Which orbitals need the T2′ condition

Example 1: BC⁻ at 1.90 Å (triplet), in 6-31G*

BC⁻, with its nuclei 1.90 Å apart along z. We keep 8 electrons in 26 localized ROHF/6-31G* orbitals of the triplet, and freeze 4 core electrons. Filled in Hartree–Fock: 1 = s(B), 2 = σ(B–C), 3 = πx(B–C). Half filled: 4 = σ′(B–C), 5 = py(C). Empty: 6 = py(B), 7 = σ*(B–C), 8 = πx*(B–C). Outer (empty, and beyond the valence shells): 9–17 = s, px, py, pz, dxy, dyz, dz², dxz, dx²−y² on B; 18–26 = s, px, py, pz, dxy, dyz, dz², dxz, dx²−y² on C.

H is the Hamiltonian in these orbitals, defined by its integrals rounded to doubles, and E₀ is its lowest triplet energy, in this finite basis and not the continuum. Energies are in millihartree, measured from the Hartree–Fock energy, rounded to −62.21534 hartree. Hartree–Fock means the solution that our iterations reach, which need not be the lowest. Bounds are proved, rounding errors included, and other numbers are only computed. The bounds are rounded outwards, and the windows between them come from the printed numbers, as do percentages. A solve can stop short of its optimum, usually by under 0.1 millihartree, so two solves of the same program can differ slightly.

A lower bound L comes from a semidefinite program that writes H − L as a sum of squares, plus terms that vanish at this electron number and spin. The P, Q and G conditions supply the squares O†O in which O is a sum of terms a_p a_q (P), of terms a†_p a†_q (Q), or of terms a†_p a_q and a constant (G). The T2′ condition supplies (C + u)†(C + u) + (C + v)(C + v)†, whose three-body parts cancel. Here C is a sum of cubic terms a†_p a_q a_r, and u and v are sums of single annihilators. We take the state with S_z = S, and use the terms of T2′ that change S_z by ½. The dual program minimizes the energy over one- and two-electron density matrices that give the vanishing terms a zero mean and no allowed square a negative one. No real state need have these relaxed density matrices. A square's mean is a quadratic form in its coefficients, so each condition says that this form's matrix has no negative eigenvalue. To write it, we normal-order the terms with respect to Hartree–Fock, and count distinct products of spin-orbital operators as orthonormal.

An upper bound comes from a trial state, for which we try two or more choices of orbitals and starting point, suggested by a rough solve with T2′, and keep the most promising. Apart from the bound, we compute the state's second-order perturbation correction, from a random sample of its terms if there are too many to sum.

A selected-CI trial state of about 1 million determinants in localized orbitals gives E₀ ≤ −234.0, and second-order perturbation theory would lower its energy by 0.18. P, Q and G give E₀ ≥ −299.8, so the window between the bounds is 65.8 wide.

The whole T2′ matrix has rows for 26³ = 17576 index triples pqr. It gives E₀ ≥ −241.6, a window of 7.6. To see which orbitals it needs, we now allow only the triples with all three indices in a set A, and let u and v range over all orbitals. Each round tries adding each group of orbitals to A, and keeps the change that gains most. We stop once we have 94% of the whole matrix's gain or 70% of its triples, or when only one group is left. A group's change in occupation is the sum of |occupation − Hartree–Fock occupation| over its orbitals.
group | orbitals | change in occupation in the trial state | in the relaxed density matrices of P, Q and G
s(B) | 1 | 0.148 | 0.193
σ(B–C) | 2, 7 | 0.107 | 0.147
πx(B–C) | 3, 8 | 1.181 | 0.962
σ′(B–C) | 4 | 0.055 | 0.235
py(C) | 5 | 0.580 | 0.148
py(B) | 6 | 0.407 | 0.285
outer s(B) | 9 | 0.007 | 0.008
outer p(B) | 10–12 | 0.015 | 0.018
outer d(B) | 13–17 | 0.013 | 0.015
outer s(C) | 18 | 0.008 | 0.009
outer p(C) | 19–21 | 0.019 | 0.025
outer d(C) | 22–26 | 0.017 | 0.023

Before trying a change, we find the lowest and the fifth-lowest eigenvalue of the enlarged T2′ matrix at the present relaxed density matrices, in thousandths. A negative eigenvalue is a violation, and any above −0.05 is shown as 0.

We start with πx(B–C) and py(C), where the trial state changes the occupations most. That allows 3³ = 27 triples and gives E₀ ≥ −299.8, a window of 65.8.

Round 1, with A = {3, 5, 8}.
change | new triples | lowest eigenvalue | fifth
s(B) | 37 | −6.8 | −0.4
σ(B–C) | 98 | −2.4 | 0
σ′(B–C) | 37 | 0 | 0
py(B) | 37 | −22.2 | −15.7
outer s(B) | 37 | 0 | 0
outer p(B) | 189 | 0 | 0
outer d(B) | 485 | 0 | 0
outer s(C) | 37 | 0 | 0
outer p(C) | 189 | 0 | 0
outer d(C) | 485 | −0.6 | −0.3
Gains (here and below, from the unrounded bounds), largest first: py(B) 0.52, outer d(C) 0.24, s(B) 0.00, σ(B–C) 0.00, σ′(B–C) 0.00, outer s(B) 0.00, outer p(B) 0.00, outer d(B) 0.00, outer s(C) 0.00, outer p(C) 0.00.
We add py(B), which allows 4³ = 64 triples and gives E₀ ≥ −299.3, a window of 65.3.

Round 2, with A = {3, 5, 6, 8}.
change | new triples | lowest eigenvalue | fifth
s(B) | 61 | −10.7 | −6.0
σ(B–C) | 152 | −4.3 | −2.6
σ′(B–C) | 61 | −2.3 | −0.7
outer s(B) | 61 | −0.2 | 0
outer p(B) | 279 | −2.2 | −1.2
outer d(B) | 665 | −2.5 | −1.3
outer s(C) | 61 | −0.2 | 0
outer p(C) | 279 | −4.0 | −1.9
outer d(C) | 665 | −2.6 | −1.6
Gains, largest first: outer d(C) 0.69, outer d(B) 0.42, s(B) 0.23, outer p(C) 0.16, σ(B–C) 0.12, outer p(B) 0.09, σ′(B–C) 0.06, outer s(B) 0.01, outer s(C) 0.01.
We add outer d(C), which allows 9³ = 729 triples and gives E₀ ≥ −298.6, a window of 64.6.

Round 3, with A = {3, 5, 6, 8, 22–26}.
change | new triples | lowest eigenvalue | fifth
s(B) | 271 | −10.5 | −4.9
σ(B–C) | 602 | −8.4 | −3.5
σ′(B–C) | 271 | −1.5 | −0.5
outer s(B) | 271 | 0 | 0
outer p(B) | 999 | −1.4 | −0.6
outer d(B) | 2015 | −1.4 | −0.8
outer s(C) | 271 | 0 | 0
outer p(C) | 999 | −3.1 | −1.4
Gains, largest first: σ(B–C) 2.4, outer d(B) 0.56, σ′(B–C) 0.41, outer p(C) 0.41, s(B) 0.36, outer p(B) 0.16, outer s(C) 0.02, outer s(B) 0.01.
We add σ(B–C), which allows 11³ = 1331 triples and gives E₀ ≥ −296.3, a window of 62.3.

Round 4, with A = {2, 3, 5–8, 22–26}.
change | new triples | lowest eigenvalue | fifth
s(B) | 397 | −32.3 | −16.3
σ′(B–C) | 397 | −26.5 | −10.0
outer s(B) | 397 | −0.5 | −0.1
outer p(B) | 1413 | −1.9 | −1.2
outer d(B) | 2765 | −2.0 | −1.4
outer s(C) | 397 | −1.9 | −0.3
outer p(C) | 1413 | −3.6 | −1.9
Gains, largest first: σ′(B–C) 7.7, s(B) 4.3, outer p(C) 2.2, outer d(B) 1.7, outer p(B) 0.63, outer s(C) 0.43, outer s(B) 0.13.
We add σ′(B–C), which allows 12³ = 1728 triples and gives E₀ ≥ −288.6, a window of 54.6.

Round 5, with A = {2–8, 22–26}.
change | new triples | lowest eigenvalue | fifth
s(B) | 469 | −47.3 | −23.5
outer s(B) | 469 | −1.3 | −0.5
outer p(B) | 1647 | −2.4 | −1.8
outer d(B) | 3185 | −3.8 | −1.8
outer s(C) | 469 | −3.2 | −1.0
outer p(C) | 1647 | −6.1 | −3.1
Gains, largest first: s(B) 11.3, outer p(C) 5.0, outer d(B) 3.7, outer p(B) 1.5, outer s(C) 1.5, outer s(B) 0.50.
We add s(B), which allows 13³ = 2197 triples and gives E₀ ≥ −277.2, a window of 43.2.

Round 6, with A = {1–8, 22–26}.
change | new triples | lowest eigenvalue | fifth
outer s(B) | 547 | −2.3 | −1.2
outer p(B) | 1899 | −2.9 | −2.0
outer d(B) | 3635 | −7.7 | −2.8
outer s(C) | 547 | −2.9 | −1.4
outer p(C) | 1899 | −6.3 | −3.9
Gains, largest first: outer d(B) 8.3, outer p(C) 7.3, outer p(B) 3.0, outer s(C) 2.0, outer s(B) 1.4.
We add outer d(B), which allows 18³ = 5832 triples and gives E₀ ≥ −268.9, a window of 34.9.

Round 7, with A = {1–8, 13–17, 22–26}.
change | new triples | lowest eigenvalue | fifth
outer s(B) | 1027 | −2.8 | −1.3
outer p(B) | 3429 | −4.3 | −2.3
outer s(C) | 1027 | −2.5 | −1.2
outer p(C) | 3429 | −6.4 | −3.8
Gains, largest first: outer p(C) 8.7, outer p(B) 5.2, outer s(C) 2.3, outer s(B) 2.1.
We add outer p(C), which allows 21³ = 9261 triples and gives E₀ ≥ −260.2, a window of 26.2.

Round 8, with A = {1–8, 13–17, 19–26}.
change | new triples | lowest eigenvalue | fifth
outer s(B) | 1387 | −2.6 | −1.2
outer p(B) | 4563 | −4.3 | −2.5
outer s(C) | 1387 | −4.5 | −1.9
Gains, largest first: outer p(B) 6.7, outer s(C) 5.9, outer s(B) 2.6.
We add outer p(B), which allows 24³ = 13824 triples and gives E₀ ≥ −253.5, a window of 19.5.

So 79% of the triples gain 46.3 of the possible 58.2, or 80%.

Example 2: CCl at 1.85 Å (doublet), in 6-31G*

The definitions and methods carry over from above, with every symbol now referring to this example.

CCl, with its nuclei 1.85 Å apart along z. We keep 11 electrons in 26 localized ROHF/6-31G* orbitals of the doublet, and freeze 12 core electrons. Filled in Hartree–Fock: 1 = s(C), 2 = σ(C–Cl), 3 = s(Cl), 4 = px(Cl), 5 = py(Cl). Half filled: 6 = px(C). Empty: 7 = py(C), 8 = σ*(C–Cl). Outer (empty, and beyond the valence shells): 9–17 = s, px, py, pz, dxy, dyz, dz², dxz, dx²−y² on C; 18–26 = s, px, py, pz, dxy, dyz, dz², dxz, dx²−y² on Cl.

H is the Hamiltonian in these orbitals, defined by its integrals rounded to doubles, and E₀ is its lowest doublet energy, in this finite basis and not the continuum. Energies are in millihartree, measured from the Hartree–Fock energy, rounded to −497.18909 hartree.

A selected-CI trial state of about 1 million determinants in localized orbitals gives E₀ ≤ −253.3, and second-order perturbation theory would lower its energy by 0.90. P, Q and G give E₀ ≥ −342.6, so the window between the bounds is 89.3 wide.

The whole T2′ matrix has rows for 26³ = 17576 index triples pqr. It gives E₀ ≥ −259.0, a window of 5.7. To see which orbitals it needs, we now allow only the triples with at least two indices in a set A, and let u and v range over all orbitals. Each round tries adding each group of orbitals to A, and also loosening the rule so that a triple needs one index fewer in A, and keeps the change that gains most per new triple.
group | orbitals | change in occupation in the trial state | in the relaxed density matrices of P, Q and G
s(C) | 1 | 0.074 | 0.108
σ(C–Cl) | 2, 8 | 0.128 | 0.173
s(Cl) | 3 | 0.028 | 0.042
px(Cl) | 4 | 0.043 | 0.108
py(Cl) | 5 | 0.067 | 0.093
px(C) | 6 | 0.000 | 0.418
py(C) | 7 | 0.081 | 0.564
outer s(C) | 9 | 0.007 | 0.009
outer p(C) | 10–12 | 0.013 | 0.018
outer d(C) | 13–17 | 0.016 | 0.022
outer s(Cl) | 18 | 0.007 | 0.012
outer p(Cl) | 19–21 | 0.027 | 0.039
outer d(Cl) | 22–26 | 0.058 | 0.091

Round 1, with A empty.
change | new triples | lowest eigenvalue | fifth
s(C) | 76 | 0 | 0
σ(C–Cl) | 296 | −2.5 | −0.3
s(Cl) | 76 | 0 | 0
px(Cl) | 76 | −0.1 | 0
py(Cl) | 76 | 0 | 0
px(C) | 76 | 0 | 0
py(C) | 76 | 0 | 0
outer s(C) | 76 | 0 | 0
outer p(C) | 648 | 0 | 0
outer d(C) | 1700 | −0.8 | −0.7
outer s(Cl) | 76 | 0 | 0
outer p(Cl) | 648 | 0 | 0
outer d(Cl) | 1700 | −3.1 | −2.7
Gains (here and below, from the unrounded bounds), largest first: outer d(Cl) 2.4, outer d(C) 0.82, σ(C–Cl) 0.06, s(C) 0.00, s(Cl) 0.00, px(Cl) 0.00, py(Cl) 0.00, px(C) 0.00, py(C) 0.00, outer s(C) 0.00, outer p(C) 0.00, outer s(Cl) 0.00, outer p(Cl) 0.00.
We add outer d(Cl), which allows 5³ + 3·5²·21 = 1700 triples and gives E₀ ≥ −340.2, a window of 86.9.

Round 2, with A = {22–26}.
change | new triples | lowest eigenvalue | fifth
s(C) | 676 | −1.9 | −0.8
σ(C–Cl) | 1436 | −10.2 | −5.0
s(Cl) | 676 | −4.8 | −4.1
px(Cl) | 676 | −6.6 | −1.4
py(Cl) | 676 | −6.2 | −1.5
px(C) | 676 | −3.3 | −0.9
py(C) | 676 | −3.2 | −1.0
outer s(C) | 676 | −0.2 | −0.1
outer p(C) | 2268 | −0.6 | −0.3
outer d(C) | 4100 | −1.3 | −0.8
outer s(Cl) | 676 | −1.1 | −0.5
outer p(Cl) | 2268 | −3.4 | −1.1
looser rule | 6615 | −15.5 | −6.7
Gains, largest first: looser rule 20.8, σ(C–Cl) 7.2, s(Cl) 4.9, px(Cl) 3.1, py(Cl) 2.9, outer p(Cl) 2.0, outer d(C) 1.9, py(C) 1.3, px(C) 1.2, outer s(Cl) 0.44, s(C) 0.40, outer p(C) 0.28, outer s(C) 0.09.
We add s(Cl), which allows 6³ + 3·6²·20 = 2376 triples and gives E₀ ≥ −335.4, a window of 82.1.

Round 3, with A = {3, 22–26}.
change | new triples | lowest eigenvalue | fifth
s(C) | 760 | −3.3 | −2.1
σ(C–Cl) | 1592 | −9.2 | −6.5
px(Cl) | 760 | −6.0 | −3.0
py(Cl) | 760 | −5.8 | −3.2
px(C) | 760 | −2.7 | −1.8
py(C) | 760 | −2.6 | −1.8
outer s(C) | 760 | −0.3 | −0.2
outer p(C) | 2484 | −0.9 | −0.5
outer d(C) | 4400 | −1.3 | −0.9
outer s(Cl) | 760 | −2.1 | −1.7
outer p(Cl) | 2484 | −4.5 | −2.2
looser rule | 7200 | −18.6 | −7.5
Gains, largest first: looser rule 26.3, σ(C–Cl) 10.5, outer p(Cl) 5.1, px(Cl) 4.5, py(Cl) 4.3, outer d(C) 2.5, outer s(Cl) 2.4, py(C) 1.7, px(C) 1.6, s(C) 1.4, outer p(C) 0.68, outer s(C) 0.27.
We add σ(C–Cl), which allows 8³ + 3·8²·18 = 3968 triples and gives E₀ ≥ −324.9, a window of 71.6.

Round 4, with A = {2, 3, 8, 22–26}.
change | new triples | lowest eigenvalue | fifth
s(C) | 892 | −12.1 | −9.0
px(Cl) | 892 | −5.4 | −4.4
py(Cl) | 892 | −6.2 | −4.3
px(C) | 892 | −7.5 | −3.0
py(C) | 892 | −7.7 | −3.1
outer s(C) | 892 | −0.7 | −0.6
outer p(C) | 2808 | −1.6 | −1.2
outer d(C) | 4820 | −3.8 | −1.5
outer s(Cl) | 892 | −2.9 | −2.5
outer p(Cl) | 2808 | −5.3 | −3.4
looser rule | 7776 | −19.6 | −12.7
Gains, largest first: looser rule 34.7, outer p(Cl) 8.8, px(Cl) 7.8, py(Cl) 7.6, s(C) 6.6, outer d(C) 6.2, px(C) 4.4, py(C) 4.4, outer s(Cl) 4.4, outer p(C) 2.2, outer s(C) 0.87.
We add px(Cl), which allows 9³ + 3·9²·17 = 4860 triples and gives E₀ ≥ −317.1, a window of 63.8.

Round 5, with A = {2–4, 8, 22–26}.
change | new triples | lowest eigenvalue | fifth
s(C) | 940 | −13.3 | −9.7
py(Cl) | 940 | −8.3 | −5.4
px(C) | 940 | −8.2 | −4.9
py(C) | 940 | −14.8 | −4.9
outer s(C) | 940 | −0.9 | −0.6
outer p(C) | 2916 | −2.0 | −1.3
outer d(C) | 4940 | −4.2 | −1.7
outer s(Cl) | 940 | −3.4 | −2.2
outer p(Cl) | 2916 | −5.5 | −3.3
looser rule | 7803 | −19.8 | −15.8
Gains, largest first: looser rule 32.9, py(Cl) 12.1, outer p(Cl) 9.5, s(C) 7.5, outer d(C) 7.1, py(C) 6.4, px(C) 5.5, outer s(Cl) 4.4, outer p(C) 2.8, outer s(C) 1.1.
We add py(Cl), which allows 10³ + 3·10²·16 = 5800 triples and gives E₀ ≥ −304.9, a window of 51.6.

Round 6, with A = {2–5, 8, 22–26}.
change | new triples | lowest eigenvalue | fifth
s(C) | 976 | −9.5 | −8.3
px(C) | 976 | −9.5 | −6.5
py(C) | 976 | −10.4 | −6.2
outer s(C) | 976 | −1.2 | −0.7
outer p(C) | 2988 | −2.5 | −1.7
outer d(C) | 5000 | −4.4 | −1.8
outer s(Cl) | 976 | −3.6 | −1.6
outer p(Cl) | 2988 | −4.5 | −2.8
looser rule | 7680 | −24.2 | −16.7
Gains, largest first: looser rule 27.7, s(C) 9.3, outer p(Cl) 8.4, outer d(C) 8.2, px(C) 7.2, py(C) 7.2, outer s(Cl) 4.4, outer p(C) 3.7, outer s(C) 1.5.
We add s(C), which allows 11³ + 3·11²·15 = 6776 triples and gives E₀ ≥ −295.6, a window of 42.3.

Round 7, with A = {1–5, 8, 22–26}.
change | new triples | lowest eigenvalue | fifth
px(C) | 1000 | −8.0 | −4.5
py(C) | 1000 | −8.4 | −4.5
outer s(C) | 1000 | −1.3 | −1.1
outer p(C) | 3024 | −2.7 | −2.0
outer d(C) | 5000 | −3.2 | −2.0
outer s(Cl) | 1000 | −3.5 | −1.5
outer p(Cl) | 3024 | −4.3 | −3.3
looser rule | 7425 | −17.2 | −11.4
Gains, largest first: looser rule 30.6, outer d(C) 10.0, px(C) 9.4, py(C) 9.2, outer p(Cl) 8.5, outer p(C) 5.3, outer s(Cl) 4.5, outer s(C) 1.9.
We add px(C), which allows 12³ + 3·12²·14 = 7776 triples and gives E₀ ≥ −286.2, a window of 32.9.

Round 8, with A = {1–6, 8, 22–26}.
change | new triples | lowest eigenvalue | fifth
py(C) | 1012 | −7.3 | −4.4
outer s(C) | 1012 | −1.7 | −0.9
outer p(C) | 3024 | −2.4 | −1.8
outer d(C) | 4940 | −2.6 | −1.9
outer s(Cl) | 1012 | −3.3 | −1.7
outer p(Cl) | 3024 | −4.0 | −2.9
looser rule | 7056 | −10.8 | −7.0
Gains, largest first: looser rule 25.3, py(C) 15.6, outer d(C) 8.5, outer p(Cl) 8.1, outer p(C) 5.4, outer s(Cl) 4.4, outer s(C) 1.9.
We add py(C), which allows 13³ + 3·13²·13 = 8788 triples and gives E₀ ≥ −270.6, a window of 17.3.

Round 9, with A = {1–8, 22–26}.
change | new triples | lowest eigenvalue | fifth
outer s(C) | 1012 | −2.5 | −0.8
outer p(C) | 2988 | −2.7 | −1.1
outer d(C) | 4820 | −1.0 | −0.7
outer s(Cl) | 1012 | −3.0 | −1.6
outer p(Cl) | 2988 | −3.5 | −2.3
looser rule | 6591 | −4.3 | −3.9
Gains, largest first: looser rule 11.4, outer p(Cl) 6.8, outer s(Cl) 4.2, outer p(C) 3.7, outer s(C) 2.5, outer d(C) 2.5.
We add outer s(Cl), which allows 14³ + 3·14²·12 = 9800 triples and gives E₀ ≥ −266.4, a window of 13.1.

Round 10, with A = {1–8, 18, 22–26}.
change | new triples | lowest eigenvalue | fifth
outer s(C) | 1000 | −2.2 | −0.5
outer p(C) | 2916 | −2.4 | −0.7
outer d(C) | 4640 | −0.9 | −0.5
outer p(Cl) | 2916 | −1.9 | −1.3
looser rule | 6048 | −3.8 | −2.1
Gains, largest first: looser rule 7.2, outer p(Cl) 4.5, outer p(C) 3.0, outer d(C) 2.3, outer s(C) 2.0.
We add outer s(C), which allows 15³ + 3·15²·11 = 10800 triples and gives E₀ ≥ −264.4, a window of 11.1.

Round 11, with A = {1–9, 18, 22–26}.
change | new triples | lowest eigenvalue | fifth
outer p(C) | 2808 | −1.1 | −0.4
outer d(C) | 4400 | −1.3 | −0.6
outer p(Cl) | 2808 | −1.6 | −1.2
looser rule | 5445 | −2.1 | −1.7
Gains, largest first: looser rule 5.3, outer p(Cl) 3.9, outer d(C) 2.4, outer p(C) 1.6.
We add outer p(Cl), which allows 18³ + 3·18²·8 = 13608 triples and gives E₀ ≥ −260.5, a window of 7.2.

So 77% of the triples gain 82.1 of the possible 83.6, or 98%.

Example 3: dicarbon monoxide with its C2–O bond stretched to 1.60 Å, in 6-31G

The definitions and methods carry over from above, with every symbol now referring to this example.

Dicarbon monoxide (C₂O, SMILES [C]=C=O, with its heavy atoms numbered from the left), with its C2–O bond stretched from 1.16 to 1.60 Å. Its nuclei are fixed at these points, in Å:
C1 0 0 1.563
C2 0 0 0.244
O 0 0 −1.356
We keep 14 electrons in 24 localized ROHF/6-31G orbitals of the triplet, and freeze 6 core electrons. Filled in Hartree–Fock: 1 = sp(C1), 2 = σ(C1–C2), 3 = σ(C2–O), 4 = πx(C2–O), 5 = πy(C2–O), 6 = s(O). Half filled: 7 = px(C1) + px(C2) − px(O), 8 = py(C1) + py(C2) − py(O). Empty: 9 = πx*(C1–C2), 10 = πy*(C1–C2), 11 = σ*(C1–C2), 12 = σ*(C2–O). Outer (empty, and beyond the valence shells): 13–16 = s, px, py, pz on C1; 17–20 = s, px, py, pz on C2; 21–24 = s, px, py, pz on O.

H is the Hamiltonian in these orbitals, defined by its integrals rounded to doubles, and E₀ is its lowest triplet energy, in this finite basis and not the continuum. Energies are in millihartree, measured from the Hartree–Fock energy, rounded to −150.21305 hartree.

A selected-CI trial state of about 2 million determinants in natural orbitals gives E₀ ≤ −360.3, and second-order perturbation theory would lower its energy by 2.3. P, Q and G give E₀ ≥ −470.9, so the window between the bounds is 110.6 wide.

The whole T2′ matrix has rows for 24³ = 13824 index triples pqr. It gives E₀ ≥ −371.5, a window of 11.2. To see which orbitals it needs, we now allow only the triples with at least two indices in a set A, and let u and v range over all orbitals. Each round tries adding each group of orbitals to A, and also loosening the rule so that a triple needs one index fewer in A, and keeps the change that gains most per new triple. Where two tries are the same up to symmetry, we may solve just one.
group | orbitals | change in occupation in the trial state | in the relaxed density matrices of P, Q and G
sp(C1) | 1 | 0.085 | 0.447
σ(C1–C2) | 2, 11 | 0.067 | 0.121
σ(C2–O) | 3, 12 | 0.297 | 0.348
π(C2–O) | 4, 5 | 0.444 | 0.503
s(O) | 6 | 0.023 | 0.033
mixed(7) | 7 | 0.144 | 0.287
mixed(8) | 8 | 0.144 | 0.287
π(C1–C2) | 9, 10 | 0.154 | 0.266
outer(C1) | 13–16 | 0.020 | 0.031
outer(C2) | 17–20 | 0.018 | 0.030
outer(O) | 21–24 | 0.041 | 0.056

Round 1, with A empty.
change | new triples | lowest eigenvalue | fifth
sp(C1) | 70 | 0 | 0
σ(C1–C2) | 272 | −0.5 | 0
σ(C2–O) | 272 | −1.1 | 0
π(C2–O) | 272 | 0 | 0
s(O) | 70 | 0 | 0
mixed(7) | 70 | 0 | 0
mixed(8) | 70 | 0 | 0
π(C1–C2) | 272 | −11.9 | −2.5
outer(C1) | 1024 | −0.3 | −0.1
outer(C2) | 1024 | 0 | 0
outer(O) | 1024 | −1.2 | −0.7
Gains (here and below, from the unrounded bounds), largest first: π(C1–C2) 0.39, outer(O) 0.25, outer(C1) 0.01, sp(C1) 0.00, σ(C1–C2) 0.00, σ(C2–O) 0.00, π(C2–O) 0.00, s(O) 0.00, mixed(7) 0.00, mixed(8) 0.00, outer(C2) 0.00.
We add π(C1–C2), which allows 2³ + 3·2²·22 = 272 triples and gives E₀ ≥ −470.5, a window of 110.2.

Round 2, with A = {9, 10}.
change | new triples | lowest eigenvalue | fifth
sp(C1) | 322 | −14.4 | −9.3
σ(C1–C2) | 752 | −11.2 | −6.0
σ(C2–O) | 752 | −17.2 | −8.5
π(C2–O) | 752 | −9.8 | −9.1
s(O) | 322 | −0.5 | 0
mixed(7) | 322 | −18.1 | −9.4
mixed(8) | 322 | −18.1 | −9.4
outer(C1) | 1888 | −1.0 | −0.8
outer(C2) | 1888 | −1.5 | −0.4
outer(O) | 1888 | −2.9 | −1.6
looser rule | 2904 | −27.0 | −23.5
Gains, largest first: looser rule 13.8, σ(C1–C2) 2.6, σ(C2–O) 2.4, sp(C1) 1.6, mixed(7) 1.3, mixed(8) 1.3, π(C2–O) 1.1, outer(O) 0.78, outer(C1) 0.23, outer(C2) 0.06, s(O) 0.00.
We add sp(C1), which allows 3³ + 3·3²·21 = 594 triples and gives E₀ ≥ −468.8, a window of 108.5.

Round 3, with A = {1, 9, 10}.
change | new triples | lowest eigenvalue | fifth
σ(C1–C2) | 956 | −20.7 | −14.2
σ(C2–O) | 956 | −22.1 | −16.0
π(C2–O) | 956 | −19.1 | −17.1
s(O) | 430 | −2.9 | −2.0
mixed(7) | 430 | −19.5 | −14.7
mixed(8) | 430 | −19.5 | −14.7
outer(C1) | 2248 | −8.8 | −3.8
outer(C2) | 2248 | −4.5 | −3.1
outer(O) | 2248 | −4.0 | −2.9
looser rule | 3969 | −44.1 | −27.1
Gains, largest first: looser rule 28.6, σ(C1–C2) 11.9, σ(C2–O) 7.6, π(C2–O) 4.7, mixed(7) 4.5, mixed(8) 4.5, outer(C1) 3.7, outer(C2) 1.6, outer(O) 1.6, s(O) 0.38.
We add σ(C1–C2), which allows 5³ + 3·5²·19 = 1550 triples and gives E₀ ≥ −456.9, a window of 96.6.

Round 4, with A = {1, 2, 9–11}.
change | new triples | lowest eigenvalue | fifth
σ(C2–O) | 1292 | −24.9 | −18.7
π(C2–O) | 1292 | −23.6 | −18.6
s(O) | 610 | −4.5 | −2.8
mixed(7) | 610 | −18.3 | −11.2
mixed(8) | 610 | −18.3 | −11.2
outer(C1) | 2824 | −7.0 | −4.4
outer(C2) | 2824 | −5.4 | −3.5
outer(O) | 2824 | −6.4 | −4.2
looser rule | 5415 | −36.8 | −26.9
Gains, largest first: looser rule 35.7, σ(C2–O) 15.5, π(C2–O) 9.3, outer(C1) 7.6, mixed(7) 6.9, mixed(8) 6.9, outer(C2) 5.7, outer(O) 3.9, s(O) 1.5.
We add σ(C2–O), which allows 7³ + 3·7²·17 = 2842 triples and gives E₀ ≥ −441.4, a window of 81.1.

Round 5, with A = {1–3, 9–12}.
change | new triples | lowest eigenvalue | fifth
π(C2–O) | 1532 | −33.6 | −18.1
s(O) | 742 | −3.9 | −3.6
mixed(7) | 742 | −18.4 | −10.5
mixed(8) | 742 | −18.4 | −10.5
outer(C1) | 3208 | −6.3 | −3.7
outer(C2) | 3208 | −4.4 | −3.2
outer(O) | 3208 | −9.5 | −6.0
looser rule | 6069 | −27.4 | −22.8
Gains, largest first: looser rule 42.8, π(C2–O) 17.0, outer(O) 12.7, mixed(7) 10.3, mixed(8) 10.3, outer(C2) 8.9, outer(C1) 8.8, s(O) 4.5.
We add mixed(7), which allows 8³ + 3·8²·16 = 3584 triples and gives E₀ ≥ −431.1, a window of 70.8.

Round 6, with A = {1–3, 7, 9–12}.
change | new triples | lowest eigenvalue | fifth
π(C2–O) | 1616 | −42.4 | −17.6
s(O) | 790 | −4.6 | −3.9
mixed(8) | 790 | −37.9 | −12.1
outer(C1) | 3328 | −5.5 | −3.5
outer(C2) | 3328 | −4.4 | −3.2
outer(O) | 3328 | −10.1 | −6.8
looser rule | 6144 | −46.6 | −18.8
Gains, largest first: looser rule 39.2, π(C2–O) 18.3, mixed(8) 15.2, outer(O) 14.2, outer(C2) 9.4, outer(C1) 8.7, s(O) 5.0.
We add mixed(8), which allows 9³ + 3·9²·15 = 4374 triples and gives E₀ ≥ −415.9, a window of 55.6.

Round 7, with A = {1–3, 7–12}.
change | new triples | lowest eigenvalue | fifth
π(C2–O) | 1676 | −17.8 | −10.0
s(O) | 826 | −5.8 | −3.3
outer(C1) | 3400 | −4.4 | −2.9
outer(C2) | 3400 | −4.0 | −3.6
outer(O) | 3400 | −10.5 | −6.4
looser rule | 6075 | −21.8 | −13.1
Gains, largest first: looser rule 29.0, π(C2–O) 16.5, outer(O) 15.3, outer(C2) 10.1, outer(C1) 7.8, s(O) 5.9.
We add π(C2–O), which allows 11³ + 3·11²·13 = 6050 triples and gives E₀ ≥ −399.4, a window of 39.1.

Round 8, with A = {1–5, 7–12}.
change | new triples | lowest eigenvalue | fifth
s(O) | 862 | −6.2 | −4.0
outer(C1) | 3400 | −3.8 | −2.1
outer(C2) | 3400 | −2.7 | −2.5
outer(O) | 3400 | −9.3 | −4.5
looser rule | 5577 | −9.5 | −6.0
Gains, largest first: looser rule 23.1, outer(O) 16.5, s(O) 14.3, outer(C2) 6.8, outer(C1) 6.2.
We add s(O), which allows 12³ + 3·12²·12 = 6912 triples and gives E₀ ≥ −385.1, a window of 24.8.

Round 9, with A = {1–12}.
change | new triples | lowest eigenvalue | fifth
outer(C1) | 3328 | −3.5 | −2.0
outer(C2) | 3328 | −2.3 | −1.8
outer(O) | 3328 | −3.7 | −2.8
looser rule | 5184 | −4.5 | −3.6
Gains, largest first: looser rule 13.1, outer(O) 7.9, outer(C1) 5.6, outer(C2) 5.5.
We loosen the rule to at least one index in A, which allows 24³ − 12³ = 12096 triples and gives E₀ ≥ −372.0, a window of 11.7.

So 88% of the triples gain 98.9 of the possible 99.4, or 99%.